Six quantum particles joined as the complete multipartite graph K(1, 2, 3): bounds from springs

Six distinguishable particles of mass 1, except that numbers 2 and 3 have mass 2, move in the three-dimensional continuum at zero total momentum. They are bonded along 12, 13, 14, 15, 16, 24, 25, 26, 34, 35, 36, and H = Σpᵢ²/2mᵢ + Σ_bonds v(r), with ħ = 1. Bound the ground-state energy E for v = √r and v = r³.

Bounds are rounded outwards (lower ones down, upper ones up), and the constants in their formulas in the safe direction. Percentages come from the printed numbers.

If the kinetic energy is at least Σap², with each p conjugate to its bond, then E is at least the sum of the lowest levels e(a) of ap² + v. The naive split divides each particle's 1/2m equally among its bonds. Any springs kr²/2 on the bonds give a split that wastes nothing: if their ground state has ⟨r²⟩ = (3/2)D on a bond, then a = kD²/2 and p = Σₗ⟨rₗ·r⟩pₗ/⟨r²⟩ (optimized Hall–Post). In the tables D, a and e are rounded down in turn, and sums count each bond of a row. For k = 1 the normal modes' z = ω² solve (z − 2)(z − 3)²(z − 4)(z − 6) = 0, and are 2, 3, 3, 4, 6, so Σω = ΣD ≈ 9.328.
bonds | naive a | D | a
12, 13 | 1/10 + 1/16 = 13/80 | 0.732962 | 0.268616
14, 15, 16 | 1/10 + 1/6 = 4/15 | 0.929231 | 0.431735
24, 25, 26, 34, 35, 36 | 1/16 + 1/6 = 11/48 | 0.845697 | 0.357601

For v = √r, scaling gives e(a) ≥ 1.83339 a^(1/5). The best springs obey k ∝ 1/D^(3/4), solved by iteration (0.06 s) and rounded.
bond | naive e | e at k = 1 | tuned k | D | a | e
12 (×2) | 1.274 | 1.40955 | 1 | 0.76489 | 0.29252 | 1.43379
14 (×3) | 1.407 | 1.54988 | 0.82 | 0.99694 | 0.40749 | 1.53206
24 (×6) | 1.365 | 1.49256 | 0.89 | 0.89855 | 0.35928 | 1.49396
Summing over bonds gives E ≥ 14.959 (naive), 16.42410 (k = 1) and 16.42752 (tuned k). Parabolas α + 0.279 kr²/2 that touch v lie above it, so envelope theory gives Σα + (3/2)Σω ≤ 10.425 + 13.171 × √0.279, and E ≤ 17.382. A Gaussian with variances sD has ⟨H⟩ ≤ 3.29272/s + 13.2081 s^(1/4), so E ≤ 16.501 at s = 0.998. Write it as exp(−ρ²/4s). Any function of this hyperradius ρ sees at most −0.878059∇² + 6.79679 √ρ in 15 dimensions, the operator that reproduces those terms, so E ≤ 16.483. A sum of 50 Gaussians reaches 16.462 (15 s).
Thus 16.42752 ≤ E ≤ 16.462. Relative to the best upper bound, the three splits fall short by 9.1%, 0.23% and 0.21%, and the envelope misses by 5.6%. Tuning the springs closes 9% of the gap left at k = 1.

For v = r³, scaling gives e(a) ≥ 3.45056 a^(3/5). The best springs obey k ∝ √D, solved by iteration (0.06 s) and rounded.
bond | naive e | e at k = 1 | tuned k | D | a | e
12 (×2) | 1.159 | 1.56808 | 0.89 | 0.755844 | 0.254228 | 1.51713
14 (×3) | 1.561 | 2.08458 | 1 | 0.943123 | 0.444740 | 2.12203
24 (×6) | 1.425 | 1.86178 | 0.96 | 0.862618 | 0.357172 | 1.86044
Summing over bonds gives E ≥ 15.551 (naive), 20.56058 (k = 1) and 20.56299 (tuned k). Parabolas α + 2.76 kr²/2 that touch v lie below it, so envelope theory gives Σα + (3/2)Σω ≥ −3.784 + 13.715 × √2.76, and E ≥ 19.001. A Gaussian with variances sD has ⟨H⟩ ≤ 3.4288/s + 56.612 s^(3/2), so E ≤ 20.632 at s = 0.277. Functions of its hyperradius see at most −0.91435∇² + 0.92892 ρ³ in 15 dimensions, so E ≤ 20.612. A sum of 50 Gaussians reaches 20.591 (7.9 s).
Thus 20.56299 ≤ E ≤ 20.591. Relative to the best upper bound, the three splits fall short by 24%, 0.15% and 0.14%, and the envelope misses by 7.7%. Tuning the springs closes 8% of the gap left at k = 1.